A donor in a parabolic wire and a parallel magnetic field

The confinement has ω_x = 0.25 and ω_y = 1, and B = 0.5 lies along z. In effective atomic units and without spin, H = ½(p + A)² + 0.03125x² + ½y² − 1/r, with A = (−0.4y, 0.1x, 0). Enclose E, the lowest level with even parity under (x, y) → (−x, −y) and odd parity under z → −z, in the 3D continuum.

Bounds, including intermediate ones, are rounded outwards (lower ones down, upper ones up). Gaps and percentages come from the printed numbers.

Expanded, H = H₀ − 1/r with H₀ = ½p² + 0.03625x² + 0.58y² + 0.1x p_y − 0.4y p_x. Its normal modes have Ω⁴ − 1.3125Ω² + 0.0625 = 0, or Ω = 0.22245 and 1.1238, and motion along z is free. So its spectrum in the sector starts at E₀ ≈ 0.6731.

By the diamagnetic inequality in the half-space z > 0, 0.25(p + A)² − 1/r ≥ −0.125/0.5. The rest of H is at least 0.4592, so E ≥ 0.2092. Giving 0.25p² to the attraction puts its level n = 2 at −0.125/0.5. Then H₀ − 0.25p² has Ω⁴ − 0.69625Ω² + 0.011025 = 0, or Ω = 0.1273 and 0.8246, so it's at least 0.4759. Together, E ≥ 0.2259. From above, the trial function r e^(−λr) with nℓ, m = 2p, 0 has ⟨H⟩ = 0.5λ² − 0.5λ + 0.924375/λ², and λ = 1.3 gives E ≤ 0.7420.

To prove E ≥ ε, show that H − ε has no negative eigenvalue. For a share t of the kinetic energy, write H − ε = [t(p² + λ²)/2 − 1/r] + W. The bracket is diagonal in the Sturmians, which are Coulomb functions with the common exponent λ and ⟨1/r⟩ = 1. Its entries are tλn − 1, with n = radial nodes + ℓ + 1, so only the first few are negative. If W ≥ 0, then W ≥ WP(PWP)⁻¹PW for any projector P (Aronszajn), and with P on a few Sturmians that leaves a finite matrix. For one function φ, with w = ⟨s, Wφ⟩ on each Sturmian s, the determinant changes sign, so that one negative eigenvalue is lifted, if ⟨φ, Wφ⟩ + Σw²/(tλn − 1) < 0. Sturmians left out of a table have w = 0.

Take t = 0.26, λ = 1.5 and ε = 0.27. Then H₀ − 0.13p² has Ω⁴ − 0.99205Ω² + 0.030485 = 0, or Ω = 0.17817 and 0.97995, so it's at least 0.57906. That is at least ε + tλ²/2 = 0.5625, so W ≥ 0. For the single Sturmian φ with nℓ, m = 2p, 0,
  Wφ = [2.22/r − 1.395 + 0.03625x² + 0.58y² + 0.1x p_y − 0.4y p_x]φ.
The table has each operator's element between s and φ at λ = 1. By scaling, w is their sum with the weights −1.395/1.5 = −0.93, 0.03625/1.5³ ≈ 0.010741, 0.58/1.5³ ≈ 0.17185, 0.1/1.5 ≈ 0.066667 and −0.4/1.5 ≈ −0.26667, plus 2.22 for s = φ.
s (nℓ, m) | overlap | x² | y² | x p_y | y p_x | w | tλn − 1 | w²/(tλn − 1)
2p, 0 | 2 | 3 | 3 | 0 | 0 | 0.9078 | −0.22 | −3.746
3p, 0 | −1 | −9/2 | −9/2 | 0 | 0 | 0.1083 | 0.17 | 0.06899
4p, 0 | 0 | 9√10/10 | 9√10/10 | 0 | 0 | 0.5197 | 0.56 | 0.4823
4f, 2 | 0 | 2√3 | −2√3 | √3/2 | √3/2 | −0.7313 | 0.56 | 0.9550
4f, 0 | 0 | −6√10/5 | −6√10/5 | 0 | 0 | −0.6929 | 0.56 | 0.8573
4f, −2 | 0 | 2√3 | −2√3 | −√3/2 | −√3/2 | −0.3849 | 0.56 | 0.2646
5p, 0 | 0 | −3√5/10 | −3√5/10 | 0 | 0 | −0.1225 | 0.95 | 0.01580
5f, 2 | 0 | −√6/2 | √6/2 | 0 | 0 | 0.1973 | 0.95 | 0.04098
5f, 0 | 0 | 3√5/5 | 3√5/5 | 0 | 0 | 0.2450 | 0.95 | 0.06318
5f, −2 | 0 | −√6/2 | √6/2 | 0 | 0 | 0.1973 | 0.95 | 0.04098
The last column and ⟨φ, Wφ⟩ = 0.9078 add up to −0.049 < 0. That lifts the bracket's only negative entry, so E ≥ 0.27.

Now P takes all Sturmians with n ≤ N. The upper bound is Rayleigh–Ritz's in the same shells, with its own λ, and both are checked in interval arithmetic.
N | functions | λ | t | lower | upper | gap/binding | seconds, given λ
2 | 1 | 1.6 | 0.24 | 0.27 | 0.75 | 1.8 | 0.01
3 | 2 | 1.2 | 0.33 | 0.31 | 0.69 | 1.5 | 0.01
4 | 6 | 1.7 | 0.19 | 0.331 | 0.501 | 0.65 | 0.01
6 | 19 | 2 | 0.13 | 0.367 | 0.443 | 0.29 | 0.02
8 | 44 | 2 | 0.12 | 0.388 | 0.424 | 0.14 | 0.02
11 | 110 | 2 | 0.114 | 0.4043 | 0.4172 | 0.050 | 0.09
15 | 280 | 2.5 | 0.075 | 0.4107 | 0.4138 | 0.012 | 0.2
18 | 489 | 3 | 0.053 | 0.41248 | 0.41326 | 0.0030 | 0.8
With E₀ ≈ 0.673146, the binding energy obeys 0.25988 ≤ E₀ − E ≤ 0.26067, and relative gaps use its lower end. The earlier lower bounds fall short of the best upper one by 79% (diamagnetic inequality), 72% (shared kinetic energy) and 55% (one-function projection).

Keeping only the lowest angular momenta, at N = 15 and the same λ, with t searched afresh:
max ℓ | its weight in ψ at N = 18 (uncertified) | lower | upper
1 | 0.7696 | 0.25 | 0.68
3 | 0.1731 | 0.334 | 0.489
5 | 0.0420 | 0.372 | 0.440
7 | 0.0110 | 0.391 | 0.424
9 | 0.0031 | 0.402 | 0.4171

The best Ritz function's moments (uncertified), with the first trial's in brackets, are ⟨1/r⟩ ≈ 0.420 (0.650), ⟨x²⟩ ≈ 1.39 (0.888), ⟨y²⟩ ≈ 0.451 (0.888), ⟨z²⟩ ≈ 8.48 (2.66) and ⟨L_z⟩ ≈ 0.0202 (0).

Other levels, bounded the same way:
sector | level | lower | upper | level − E ≥ | ≤
even m, even in z | 1 | −0.19686 | −0.19684 | −0.61012 | −0.60932
odd m, even in z | 1 | 0.47969 | 0.47984 | 0.06643 | 0.06736

Varying a factor on the confining frequencies:
factor | E₀ | binding at least | at most
0.3 | 0.3125 | 0.22741 | 0.22753
0.7 | 0.5039 | 0.24604 | 0.24698
1 | 0.6731 | 0.25988 | 0.26067
1.4 | 0.9100 | 0.2734 | 0.2805